The low levels of He₂H₆⁹⁺ as a piece of the square lattice

Nuclei 1–8, of charges 1, 1, 2, 1, 1, 2, 1, 1, are fixed in the xy plane at (0,0), (1,0), (1,1), (2,0), (2,1), (3,0), (3,1) and (4,1). An electron in ℝ³, at distances r₁, …, r₈ from them, has H = −½Δ − 1/r₁ − 1/r₂ − 2/r₃ − 1/r₄ − 1/r₅ − 2/r₆ − 1/r₇ − 1/r₈ in atomic units. Which levels lie below −4.5, and in what order?

Bounds are rounded outwards (lower ones down, upper ones up). Gaps come from the printed bounds.

The point group C₂h makes the sites within {1,8}, {2,7}, {3,6} and {4,5} equivalent. Its 4 symmetry sectors are named here by a function that belongs to each, about the centroid, (s) being the invariant one. The second level of (s) is called 2(s). One s orbital on each of the 8 sites spans 4×(s) and 4×(x), and the 24 p orbitals span 8×(s), 8×(x), 4×(z) and 4×(xz).

The table gives the distances Rᵢⱼ and, from their unrounded values, the potential of the other charges Zⱼ and ⟨H⟩ (rounded up) in each nucleus's own 1s orbital.
site | to 1 | to 2 | to 3 | to 4 | to 5 | to 6 | to 7 | to 8 | Σ Zⱼ/Rᵢⱼ | 1s energy
1 | 0 | 1 | 1.41 | 2 | 2.24 | 3 | 3.16 | 4.12 | 4.59 | −4.56
2 | 1 | 0 | 1 | 1 | 1.41 | 2 | 2.24 | 3.16 | 6.47 | −5.71
3 | 1.41 | 1 | 0 | 1.41 | 1 | 2.24 | 2 | 3 | 5.14 | −7.01
4 | 2 | 1 | 1.41 | 0 | 1 | 1 | 1.41 | 2.24 | 7.07 | −6.13

By Birman–Schwinger, the levels below −(3)²/2 are as many as the eigenvalues above 3 of Σ ZᵢPᵢₙ/n, where Zᵢ is site i's charge and Pᵢₙ projects on its shell n of Sturmians (hydrogen orbitals with exponent 3) in the inner product of −½Δ + 4.5. Past shell N, replacing 1/n by 0 can only lower that count, and by 1/(N+1) only raise it. The larger count is finite once 10/(N+1) < 3, from N = 3 on. Interval arithmetic gives these numbers of levels in each sector, and of states in all:
N | (s) | (x) | (z) | others | states | time
2 | ≥1 | ≥0 | ≥0 | ≥0 | ≥1 | 6 ms
3 | 1–6 | 1–6 | 0–1 | 0–1 | 2–14 | 20 ms
4 | 1–3 | 2–3 | 0–1 | 0 | 3–7 | 30 ms
6 | 3 | 2 | 1 | 0 | 6 | 80 ms
So exactly 6 states, not counting spin, lie below −4.5.

Moving the exponent from 3 until a count changes encloses each level E.
level | N=4 (0.1 s) | N=6 (0.2 s) | N=10 (2.0 s) | functions | last gap/(−E)
1(s) | [−8.23, −7.03] | [−7.95, −7.68] | [−7.891, −7.851] | 880 | 0.5%
2(s) | [−6.29, −3.91] | [−5.71, −5.01] | [−5.552, −5.463] | 880 | 2%
3(s) | [−5.62, −3.56] | [−5.16, −4.53] | [−5.033, −4.954] | 880 | 2%
1(x) | [−7.75, −5.74] | [−7.25, −6.69] | [−7.124, −7.039] | 880 | 1%
2(x) | [−6.15, −4.85] | [−5.87, −5.57] | [−5.814, −5.782] | 880 | 0.6%
1(z) | [−5.10, −4.25] | [−4.97, −4.82] | [−4.9430, −4.9355] | 660 | 0.2%
Of 11 pairs of levels in different sectors, these columns order 4, 9 and 11. N = 10 proves 1(s) < 1(x) < 2(x) < 2(s) < 3(s) < 1(z).

The first excitation, to 1(x), costs between 0.727 and 0.852.

With all lengths times 0.5, N = 10 gives 1(s) in [−13.214, −13.197], 1(x) in [−10.342, −10.307], 2(x) in [−8.233, −8.216], 2(s) in [−6.846, −6.825], 3(s) in [−5.811, −5.767] and 1(z) in [−7.2262, −7.2223]. So on the way 2(s) crosses 1(z) and 3(s) crosses 1(z).